Ground state of a quantum tree with five Dirichlet ends

The wires are BE, DF, FG, FI, IO, IO of length 1; BC, FH, CO, DO of length 2; AB, BD, CO of length 4. On each, the Hamiltonian is −d²/dx². At an end marked O, ψ = 0. At the vertices A to I, ψ is continuous and its outgoing slopes add up to zero. Bound the lowest level λ₁.

Bounds are rounded outwards (lower ones down, upper ones up), and the tabulated energies are rounded up. Gaps come from the printed bounds.

The total length is 26, and cutting AB, BE, FG or FH would isolate a part from O, so rearrangement onto an interval with one free end gives λ₁ ≥ π²/2704 ≥ 0.00365.

The torsion function w solves −w″ = 1. Its vertex values, named after the vertices, obey Σ(own − neighbour's)/ℓ = Σℓ/2, summed over a vertex's wires, of lengths ℓ:

A − B = 8
−A + 8B − 2C − D − 4E = 22
−2B + 5C = 16
−B + 7D − 4F = 14
−2B + 2E = 1
−2D + 7F − 2G − H − 2I = 5
−2F + 2G = 1
−F + H = 2
−2F + 6I = 3

So (A, B, C, D, E, F, G, H, I) = (3430, 2518, 1372, 1162, 2575, 1005, 1062, 1233, 392)/114.

wire | ℓ | w, with x from the first end | maximum | ∫w | ∫w²
AB | 4 | 1715/57 − x²/2 | 30.09 at A | 2084/19 | 3030
BC | 2 | 1259/57 − 153x/38 − x²/2 | 22.09 at B | 661/19 | 622
BD | 4 | 1259/57 − 37x/38 − x²/2 | 22.09 at B | 1328/19 | 1270
BE | 1 | 1259/57 + x − x²/2 | 22.59 at E | 426/19 | 503
DF | 1 | 581/57 − 50x/57 − x²/2 | 10.19 at D | 9.6 | 92
FG | 1 | 335/38 + x − x²/2 | 177/19 at G | 9.1 | 84
FH | 2 | 335/38 + 2x − x²/2 | 411/38 at H | 20.3 | 207
FI | 1 | 335/38 − 278x/57 − x²/2 | 335/38 at F | 118/19 | 41
CO | 2 | 686/57 − 286x/57 − x²/2 | 12.04 at C | 12.7 | 105
CO | 4 | 686/57 − 115x/114 − x²/2 | 12.04 at C | 29.4 | 266
DO | 2 | 581/57 − 467x/114 − x²/2 | 10.19 at D | 10.9 | 76
IO | 1 | 196/57 − 335x/114 − x²/2 | 3.439 at I | 1.8 | 4
IO | 1 | 196/57 − 335x/114 − x²/2 | 3.439 at I | 1.8 | 4

For a positive function, the least value of −w″/w is a lower bound (Barta), so λ₁ ≥ 1/max w ≥ 0.03323. As a trial state, w gives λ₁ ≤ ∫w/∫w² ≈ 338.6/6304, at most 0.05372.

A bound on λ₂ comes from the trace of the Green function. Between vertices it is the inverse R of the conductance matrix, and 57R has the lower triangle

A: 343
B: 115 115
C: 46 46 64
D: 25 25 10 55
E: 115 115 46 25 172
F: 15 15 6 33 15 54
G: 15 15 6 33 15 54 111
H: 15 15 6 33 15 54 54 168
I: 5 5 2 11 5 18 18 18 25

Setting ψ = 0 at all vertices lowers no level, and reduces Σ1/λₙ by T = Σℓ(Rᵤᵤ + Rᵤᵥ + Rᵥᵥ)/3 = (2292 + 450 + 780 + 402 + 142 + 219 + 552 + 97 + 128 + 256 + 110 + 25 + 25)/171 = 1826/57. It leaves the lowest levels π²/16 and π²/16. So 1/λ₁ ≤ T + 16/π², or λ₁ ≥ 0.02971, and 1/λ₂ ≤ T + 32/π² − 1/0.05372, or λ₂ ≥ 0.06.

The energy of w is 338.6/6304 ≈ 0.05371, and its variance is 26/6304 − 0.05371² ≈ 0.00124. Temple's bound is 0.05371 − 0.00124/(0.06 − 0.05371), which leaves nothing. Each further step solves −v″ = w and replaces w by v. The table gives its energy and variance, and Temple's bound both with λ₂ ≥ 0.06 and with λ₂ ≥ 0.174, which an exact count of levels proves.

step | upper | variance | lower, with 0.06 | with 0.174 | smaller gap/upper | time so far
1 | 0.053712 | 0.00124 | no bound | 0.04340 | 19% | <1 ms
2 | 0.049372 | 4.234×10⁻⁵ | 0.04538 | 0.04903 | 0.69% | 3 ms
3 | 0.0490814 | 3.05×10⁻⁶ | 0.048802 | 0.049056 | 0.052% | 4 ms
4 | 0.04905934 | 2.35×10⁻⁷ | 0.0490378 | 0.0490574 | 0.0040% | 6 ms